Umbrella motion of carbonyl bromide

Let x measure the pyramidal distortion at C in carbonyl bromide (SMILES O=C(Br)Br), as mass-weighted distance from planarity along a relaxed path, in units of 1.2 √u Å. In cm⁻¹, on the whole line,

H = −11.7 d²/dx² + V, V = 5960x² − 300x⁴ + 50x⁶.

V was fitted to MP2/def2-TZVPP energies for |x| ≤ 1.3 (rms error 8 cm⁻¹); the rounded numbers define H. Bound the lowest even and odd levels, E₀ and E₁, and their difference δ. All claims are about this model, not about experiment.

Bounds, including derived ones and any figure marked "at most", are rounded outwards (lower ones down, upper ones up). Widths, ratios and the percentage come from the printed numbers.

V has a single minimum, at x = 0, with harmonic quantum 528.1. A tangent to V as a function of x² is an oscillator that lies under it:

V ≈ −0.09 + 5510.03x² + (0.01 + 50x²)(x² − 3.0001)².

Dropping the last term gives E₀ ≥ 253.81, from −0.090 + √(11.7·5510.03). That falls short of the best upper bound below by 3.7% of the zero-point energy, 263.6. The tangent at x² = 3.001 gives E₁ ≥ 760.83, from −0.901 + 3√(11.7·5510.3).

Bazley and Fox keep part of what was dropped: R² ≥ RPR for any projector P. For that take

V = −2403.7 + 6153.5x² + (130 + 50x²)(x² − 4.3)².

Its oscillator has states |n⟩ at −2403.7 + 268.321(2n + 1), and R = x² − 4.3 has ⟨n|R|n⟩ = 0.02180(2n + 1) − 4.3 and ⟨n + 2|R|n⟩ = 0.02180√((n + 1)(n + 2)). The rest of V is 130R² + 50(xR)². With P on the first N states of a given parity (in the last square, on x times those), only finitely many levels move. For N = 1, R|0⟩ = −4.278|0⟩ + 0.03083|2⟩ and xR|1⟩ = −0.6253|0⟩ − 0.8706|2⟩ + 0.01577|4⟩, so the even block is

[263.6, 10.1, −0.5; 10.1, −1024.1, −0.7; −0.5, −0.7, 11.2],

with lowest eigenvalue at least −1025; the first unmoved even level is 1084. The smaller of the two bounds E₀, and is still below the tangent bound. Upper ends in the table are Ritz values in the same N + 2 states.

N | E₀ | E₁ | δ | width/final δ | time
1 | [−1025, 264] | [−489, 791] | [−753, 1816] | 4.9 | 7 ms
2 | [82, 264] | [616, 791] | [352, 709] | 0.68 | 8 ms
3 | [263.63300201, 263.63300227] | [790.0405435, 790.0405451] | [526.40754, 526.40755] | 1.9×10⁻⁸ | 8 ms
4 | [263.633002264, 263.633002266] | [790.040545014, 790.040545016] | [526.40754, 526.40755] | 1.9×10⁻⁸ | 10 ms

The two brackets separate at N = 2. At N = 2 the lower bound on E₀ is off by at most 190 and the upper one by at most 0.37. The last row also gives E₂ in [1314.7568, 1314.7569] and E₃ in [1837.8345, 1837.8346]. So the fundamental of carbonyl bromide is 0.9968 times the harmonic one, and the next spacing, in [524.71625, 524.71636], is provably smaller than δ.

With the same V and other masses, and R chosen afresh for each:

change | kinetic coefficient | N | E₀ | δ | lower end/526.40754
half the mass | 23.4 | 4 | [372.583, 372.584] | [743.47, 743.48] | 1.41
a quarter of the mass | 46.8 | 4 | [526.422, 526.423] | [1049.5, 1049.6] | 1.99

Gaps and ratios use the printed bounds unless stated. Intermediate decimals and uncertified values are each rounded from full precision. The final bounds are the row N = 4, and the worked block is the row N = 1.